Shooting with a truncated series for a sextic potential on the line

A particle on the line has H = −d²/dx² + V with V = 2x⁶ (ħ²/2m = 1). E₀ is its lowest energy. Enclose E₀ with a few terms of a Taylor series.

The ground state has no node, so work among even states. By symmetry all formulas are written for x > 0.

Solve (H − E)Pφ = 0 by a series P = Σcₙxⁿ with c₀ = 1, and cut it off, leaving (H − E)Pφ = Rφ. If P > 0 and R ≥ 0, Barta's inequality gives E₀ ≥ E. If R ≤ 0 up to a first zero of P, then Pφ cut off there is a trial state, and E₀ ≤ E.

With E = 1 and φ = e^(−x²/2), n(n − 1)cₙ = (2n − 4)cₙ₋₂ − cₙ₋₄ + 2cₙ₋₈. So c₂ = 0/2 = 0, c₄ = (−1)/12 = −1/12, c₆ = (−2/3)/30 = −1/45 and c₈ = (−4/15 + 1/12 + 2)/56 = 109/3360. Stopping there,
  P = 109x⁸/3360 − x⁶/45 − x⁴/12 + 1 = (x² − 8/3)²(109x⁴/3360 + 27x²/256 + 9/64) + 731x⁶/16128 + 6523x⁴/60480 > 0
  R = 109x¹⁴/1680 − 2x¹²/45 − 223x¹⁰/1120 + 341x⁸/630 = x⁸(x² − 2)²(109x²/1680 + 341/2520) + 67x¹²/840 + 119x¹⁰/1440 ≥ 0
so E₀ ≥ 1.

With E = 3/2 and φ = e^(−5x²/4), n(n − 1)cₙ = (5n − 9)cₙ₋₂ − (25/4)cₙ₋₄ + 2cₙ₋₈. So c₂ = 1/2, c₄ = (11/2 − 25/4)/12 = −1/16 and c₆ = (−21/16 − 25/8)/30 = −71/480. Stopping there,
  P(2) = 1 + 2 − 1 − 142/15 < 0
  −R = 71x¹²/240 + x¹⁰/8 − 739x⁸/384 + 2107x⁶/960 = x⁶(x² − 3/2)²(71x²/240 + 71/80) + x¹⁰/8 + 139x⁸/1920 + 19x⁶/96 ≥ 0 up to x = 2
so E₀ ≤ 3/2 = 1.5.

So 1.00 ≤ E₀ ≤ 1.50, a gap of 37% of the zero-point energy. Numerically (uncertified) E₀ ≈ 1.361. On the same scale the lower bound misses it by 27%, and the upper by 10%.